Ground-state bootstrap of a ring of double wells

On the whole of ℝ⁴, with ħ = 1, H = ½(p_x² + p_y² + p_z² + p_w²) + V and
  V = −0.5(x² + y² + z² + w²) + 0.25(x⁴ + y⁴ + z⁴ + w⁴) + 0.5[(x² − w²)² + (x² − y²)² + (y² − z²)²] − 0.25zw − 0.5x².
Bound the ground energy E₀ on both sides.

Bounds, including derived ones, are rounded outwards (lower ones down, upper ones up). Widths and growth factors come from the printed numbers.

Expanded, V = 1.25x⁴ − x²y² − x²w² + 1.25y⁴ − y²z² + 0.75z⁴ + 0.75w⁴ − x² − 0.5y² − 0.5z² − 0.25zw − 0.5w². The ground state is invariant under y → −y, x → −x and (z, w) → (−z, −w). The partial derivatives of V are
  V_x = 5x³ − 2xy² − 2xw² − 2x
  V_y = −2x²y + 5y³ − 2yz² − y
  V_z = −2y²z + 3z³ − z − 0.25w
  V_w = −2x²w + 3w³ − 0.25z − w
Stationarity, ⟨[H, O]⟩ = 0, gives
  O = xp_x: ⟨p_x²⟩ = 5⟨x⁴⟩ − 2⟨x²y²⟩ − 2⟨x²w²⟩ − 2⟨x²⟩
  O = yp_y: ⟨p_y²⟩ = −2⟨x²y²⟩ + 5⟨y⁴⟩ − 2⟨y²z²⟩ − ⟨y²⟩
  O = zp_z: ⟨p_z²⟩ = −2⟨y²z²⟩ + 3⟨z⁴⟩ − ⟨z²⟩ − 0.25⟨zw⟩
  O = wp_w: ⟨p_w²⟩ = −2⟨x²w²⟩ + 3⟨w⁴⟩ − 0.25⟨zw⟩ − ⟨w²⟩
  O = zp_w − wp_z: −2⟨x²zw⟩ + 2⟨y²zw⟩ − 3⟨z³w⟩ + 3⟨zw³⟩ − 0.25⟨z²⟩ + 0.25⟨w²⟩ = 0
So E₀ = ⟨ε⟩, with ε = 3.75x⁴ − 3x²y² − 3x²w² + 3.75y⁴ − 3y²z² + 2.25z⁴ + 2.25w⁴ − 2x² − y² − z² − 0.5zw − w².

Every state has ⟨O†O⟩ ≥ 0, and the ground state also has ⟨O†[H, O]⟩ ≥ 0, as O cannot lower its energy. For O = ∂_x + W, with a polynomial W, these are ⟨P⟩ ≥ 0 and ⟨N⟩ ≥ 0, where
  P = xV_x + W² − W_x, N = ½V_xx − 2WV_x + 0.5|∇W|², and likewise in the other variables.

From below:
  O = ∂_x + 0.3x: P₁ = 5x⁴ − 2x²y² − 2x²w² − 1.91x² − 0.3
  O = ∂_y + 0.4y: P₂ = −2x²y² + 5y⁴ − 2y²z² − 0.84y² − 0.4
  O = ∂_z + 0.5z − 0.3w: P₃ = −2y²z² + 3z⁴ − 0.75z² − 0.55zw + 0.09w² − 0.5
  O = ∂_w − 0.3z + 0.5w: P₄ = −2x²w² + 3w⁴ + 0.09z² − 0.55zw − 0.75w² − 0.5
  ε − 0.5P₁ − 0.5P₂ − 0.5P₃ − 0.5P₄ = 1.25x⁴ − x²y² − x²w² + 1.25y⁴ − y²z² + 0.75z⁴ + 0.75w⁴ − 1.045x² − 0.58y² − 0.67z² + 0.05zw − 0.67w² + 0.85
This equals −1.5 + Σ vᵀGv, where the positive pivots of G's Gaussian elimination show that it is a sum of squares:
  v = (w², z², y², x², 1), G = [0.75, 0, 0, −0.5, −0.35; 0, 0.75, −0.5, 0, −0.35; 0, −0.5, 1.25, −0.5, −0.29; −0.5, 0, −0.5, 1.25, −0.5225; −0.35, −0.35, −0.29, −0.5225, 2.35], pivots ≈ 0.75, 0.75, 0.92, 0.64, 0.041
  v = (w, z), G = [0.03, 0.025; 0.025, 0.03], pivots ≈ 0.030, 0.0092
Hence E₀ ≥ −1.5.

From above:
  O = ∂_x + 4.8x: N₅ = −48x⁴ + 19.2x²y² + 19.2x²w² + 26.7x² − y² − w² + 10.52
  O = ∂_y + 4.7y: N₆ = 18.8x²y² − 47y⁴ + 18.8y²z² − x² + 16.9y² − z² + 10.545
  O = ∂_z + 3.4z − 0.1w: N₇ = 13.6y²z² − 0.4y²zw − 20.4z⁴ + 0.6z³w − y² + 11.3z² + 1.5zw − 0.05w² + 5.285
  O = ∂_w − 0.1z + 3.5w: N₈ = −0.4x²zw + 14x²w² + 0.6zw³ − 21w⁴ − x² − 0.05z² + 1.55zw + 11.5w² + 5.63
  −ε − 0.0814N₅ − 0.0857N₆ − 0.119N₇ − 0.113N₈ = 0.1572x⁴ − 0.17404x²y² + 0.0452x²zw − 0.14488x²w² + 0.2779y⁴ − 0.22956y²z² + 0.0476y²zw + 0.1776z⁴ − 0.0714z³w − 0.0678zw³ + 0.123w⁴ + 0.02532x² − 0.24793y² − 0.25335z² + 0.14635zw − 0.21215w² − 3.0251395
This equals −3.9 + vᵀGv:
  v = (w², zw, z², y², x², 1), G = [0.123, −0.0339, −0.013, 0, −0.07244, −0.106075; −0.0339, 0.026, −0.0357, 0.0238, 0.0226, 0.073175; −0.013, −0.0357, 0.1776, −0.11478, 0, −0.126675; 0, 0.0238, −0.11478, 0.2779, −0.08702, −0.123965; −0.07244, 0.0226, 0, −0.08702, 0.1572, 0.01266; −0.106075, 0.073175, −0.126675, −0.123965, 0.01266, 0.8748605], pivots ≈ 0.12, 0.017, 0.084, 0.20, 0.073, 0.11
Hence E₀ ≤ 3.9.

Give weight 1 to x, y, z and w and weight 2 to each momentum. Both conditions, for all O up to a total weight, and stationarity, for products of two such O, form a semidefinite program in the moments. Its least and greatest ⟨H⟩ bound E₀, and its duals are checked exactly. The width between the bounds is relative to the zero-point energy, E₀ − min V ≈ 3.33.

constraints | free moments | lower | upper | width | seconds
⟨V⟩ with position moments only | 19 | −1.9156 | none | — | 0.04
weight 2, without ⟨O†[H, O]⟩ ≥ 0 | 18 | −1.33 | none | — | 0.06
weight 2 (19 operators) | 18 | −1.33 | 3.78 | 1.5 | 0.08
weight 3 (55 operators) | 56 | 1.354 | 2.18 | 0.25 | 0.4
weight 4 (140 operators) | 138 | 1.4114 | 1.503 | 0.028 | 5
weight 5 (316 operators) | 322 | 1.41411 | 1.4160 | 5.7×10⁻⁴ | 130

Trial states give E₀ ≤ 1.457 (Hartree product) and E₀ ≤ 1.41427 (15 oscillator states a variable). The bootstrap's upper bound passes the first at weight 5.

With constraints left out at weight 3, each bound's distance from the opposite end of the best interval, [1.41411, 1.41427], grows by the factor in brackets:

restriction | lower | upper
⟨O†[H, O]⟩ ≥ 0 only to weight 2, stationarity kept | −1.33 (×46) | 3.78 (×3.1)
⟨O†O⟩ only to weight 2 | −1.33 (×46) | 3.59 (×2.8)
no O of weight 3 acts on x | 0.61 (×13) | 2.64 (×1.6)
no O of weight 3 acts on y | 0.73 (×11) | 2.78 (×1.8)
no O of weight 3 acts on w | 0.86 (×9.2) | 2.60 (×1.5)

The same constraints bound other means. The further columns are uncertified.

mean of | certified at weight 3 | a loose optimum at weight 2, without ⟨O†[H, O]⟩ ≥ 0 | Hartree product state
x² | [0.36, 0.78] | 1.57 | 0.44
y² | [0.32, 0.64] | 1.41 | 0.38
z² | [0.38, 0.66] | 1.38 | 0.43
w² | [0.38, 0.73] | 1.48 | 0.44
x²y² | [0.13, 0.68] | 2.21 | 0.17
zw | [−0.15, 0.34] | 0.75 | 0 within 10⁻⁴
y²w² | [0.12, 0.60] | 2.08 | 0.17
x⁴ | [0.41, 1.09] | 2.48 | 0.46
p_x² | [0.62, 1.26] | 0.16 | 0.67

O = x − 0.18x³ + 0.06xy² + 0.02xz² + 0.1xzw has zero mean, ⟨O[H, O]⟩ ≤ 0.4174 and ⟨O²⟩ ≥ 0.2429, so E₁ − E₀ ≤ 1.719 (diagonalization gives 0.956). The variance of w is at least 0.38, so the dipole sum rule makes its polarizability at least 4 × 0.38² ≥ 0.577. The harmonic approximation min V + ½Σω, with min V ≈ −1.916 and ω ≈ 1.65, 2.52, 3.70, 4.69, gives 4.364, which is provably too high.